A one-dimensional cluster A₃BC with contact forces

The real line holds three bosons A of mass 2, one particle B of mass 9 and one particle C of mass 2. H = Σpᵢ²/2mᵢ + Σgᵢⱼδ(xᵢ − xⱼ) over ten pairs (ħ = 1), where g(AA) = −1, g(AB) = −1, g(AC) = −2 and g(BC) = −4. Is A₃BC stable, and where is the bottom E of its spectrum?

Decimal bounds, including those on the margin of stability, are rounded outwards (lower ones down, upper ones up). Percentages come from the printed bounds.

A pair of reduced mass μ has the cusp exp(−κ|x|), with κ = −μg: κ(AA) = 1 × 1 = 1, κ(AB) = 1 × 18/11 = 18/11, κ(AC) = 2 × 1 = 2 and κ(BC) = 4 × 18/11 = 72/11. So A₂ is bound at −½ × 1 × 1 = −1/2, AB is bound at −½ × 18/11 × 1 = −9/11, AC is bound at −½ × 2 × 2 = −2 and BC is bound at −½ × 72/11 × 4 = −144/11.

Hall–Post: the internal kinetic energy is the sum of the pairs' relative ones with weights (mᵢ + mⱼ)/17, and each weight divides that pair's energy. That gives E ≥ −3 × (1/2)/(4/17) − 3 × (9/11)/(11/17) − 3 × 2/(4/17) − (144/11)/(11/17) = −54111/968 ≥ −55.8998.

Barta: E is at least the least Hψ/ψ of any positive ψ. The product ψ of the ten cusps cancels every δ, and decays in each gap at the rate a = Σκ of the pairs spanning it. With vᵢ = −∂ᵢ ln ψ/mᵢ, the ten orderings up to reflection have
ordering | a | v | Hψ/ψ = −Σ½mv² | probability
AAABC | 62/11, 102/11, 120/11, 138/11 | −31/11, −20/11, −9/11, −2/11, 69/11 | −6221/121 | 0.1033
AAACB | 62/11, 102/11, 120/11, 126/11 | −31/11, −20/11, −9/11, −3/11, 14/11 | −2333/121 | 0.1131
AABAC | 62/11, 102/11, 156/11, 138/11 | −31/11, −20/11, −6/11, 9/11, 69/11 | −6365/121 | 0.0794
AABCA | 62/11, 102/11, 156/11, 62/11 | −31/11, −20/11, −6/11, 47/11, 31/11 | −4693/121 | 0.1768
AACAB | 62/11, 102/11, 152/11, 126/11 | −31/11, −20/11, −25/11, 13/11, 14/11 | −3037/121 | 0.0893
AACBA | 62/11, 102/11, 152/11, 62/11 | −31/11, −20/11, −25/11, 10/11, 31/11 | −3397/121 | 0.1815
ABAAC | 62/11, 152/11, 156/11, 138/11 | −31/11, −10/11, −2/11, 9/11, 69/11 | −6257/121 | 0.0533
ABACA | 62/11, 152/11, 156/11, 62/11 | −31/11, −10/11, −2/11, 47/11, 31/11 | −4585/121 | 0.1187
ACAAB | 62/11, 156/11, 152/11, 126/11 | −31/11, −47/11, 2/11, 13/11, 14/11 | −4225/121 | 0.0584
BAAAC | 126/11, 152/11, 156/11, 138/11 | −14/11, −13/11, −2/11, 9/11, 69/11 | −5897/121 | 0.0262
The least value, in AABAC, proves E ≥ −6365/121 ≥ −52.6034. The probabilities go as 1/Πa, and averaging with their unrounded values gives E ≤ −36.4334.

The v need not be a gradient. Squaring ∂ᵢ + mᵢvᵢ proves E ≥ −max Σ½mv² whenever the separation speeds of two neighbours, before and after their exchange, add up to at least −2g: 2 for AA, 2 for AB, 4 for AC and 8 for BC. The optimum rounds to this, with v reversed and negated in mirror images.
ordering | v | Σ½mv²
AAABC | −2.85, −1.85, −0.85, 0.11, 5.05 | 37.82445
AAACB | −3.46, −2.46, −1.46, −1.16, 1.9 | 37.7454
AABAC | −2.64, −1.64, −0.36, 0.68, 5.2 | 37.7448
AABCA | −2.85, −1.85, −0.52, 3.79, 3.27 | 37.8188
AACAB | −3.53, −2.53, −2.42, 1.28, 1.6 | 37.8766
AACBA | −3.36, −2.36, −2.5, 1.19, 2.87 | 37.71855
ABAAC | −2.44, −0.82, −0.1, 0.9, 5.29 | 37.7835
ABACA | −2.62, −0.97, −0.3, 3.84, 3.45 | 37.83655
ACAAB | −3.6, −3.83, 0.06, 1.06, 1.41 | 37.70255
BAAAC | −1.26, −0.88, 0.12, 1.12, 5.35 | 37.8099
In AABCA, for instance, AA has 2 × 1 = 2, AB has 1.33 + 0.67 = 2 with ABACA, BC has 4.31 + 3.69 = 8 with AACBA and CA has −0.52 + 4.52 = 4 with AABAC. Hence E ≥ −37.8766.

For an upper bound, let the rate in a gap depend freely on the two groups that it separates: a = 6 for A–A₂BC, 13.4 for B–A₃C, 11.1 for C–A₃B, 10 for A₂–ABC, 14.7 for AB–A₂C, 13.9 for AC–A₂B and 11.9 for BC–A₃.
ordering | probability, rounded to sum to 1 | v | Σ½mv² | contacts Σga
AAABC | 0.1131 | −3, −2, −0.95, 4/45, 5.55 | 44.74 | −6 − 10 − 11.9 − 44.4 = −72.3
AAACB | 0.0937 | −3, −2, −0.95, −0.75, 67/45 | 24.44 | −6 − 10 − 23.8 − 53.6 = −93.4
AABAC | 0.0968 | −3, −2, −13/30, 1.4, 5.55 | 46.61 | −6 − 10 − 13.9 − 22.2 = −52.1
AABCA | 0.1792 | −3, −2, −13/30, 3.95, 3 | 38.45 | −6 − 10 − 55.6 − 12 = −83.6
AACAB | 0.0759 | −3, −2, −2.35, 0.65, 67/45 | 28.92 | −6 − 20 − 29.4 − 13.4 = −68.8
AACBA | 0.1694 | −3, −2, −2.35, 29/30, 3 | 31.73 | −6 − 20 − 58.8 − 6 = −90.8
ABAAC | 0.0659 | −3, −29/30, 0.4, 1.4, 5.55 | 46.13 | −6 − 14.7 − 13.9 − 22.2 = −56.8
ABACA | 0.1219 | −3, −29/30, 0.4, 3.95, 3 | 37.97 | −6 − 14.7 − 27.8 − 12 = −60.5
ACAAB | 0.0546 | −3, −3.95, −0.4, 0.65, 67/45 | 35.16 | −12 − 27.8 − 14.7 − 13.4 = −67.9
BAAAC | 0.0295 | −67/45, −0.65, 0.4, 1.4, 5.55 | 43.32 | −13.4 − 14.7 − 13.9 − 22.2 = −64.2
The unrounded entries give E ≤ −37.0880, and sums of 3, 8 and 24 such functions, with identical particles told apart and then symmetrized, give −37.1877, −37.3050 and −37.3508 (3.9 s).

Against E ≤ −37.3508, relative gaps are 50% for Hall–Post, 41% for Barta and 1.2% for the unrounded v, whose bound is −37.7867 (30 ms). Uncertified, the optimum's multipliers (and the trial state) give probability 0.183 (0.183) to AABCA, 0.157 (0.167) to AACBA and 0.123 (0.123) to ABACA, the trial state's three likeliest orderings, while ⟨δ⟩ is 2.99 (3.01) for AA, 4.00 (4.10) for AB, 4.02 (3.88) for AC and 7.62 (7.52) for BC.

The same bound on the fragments gives thresholds of at least −26.7636 for A + A₂BC, at least −19.1954 for A₂ + ABC, −166/11 for BC + A₃, at least −11.7200 for B + A₃C, at least −6.6149 for C + A₃B, at least −6.5638 for AB + A₂C and at least −4.8572 for AC + A₂B. So A₃BC is stable, by at least 10.5872, or about 28% of |E|.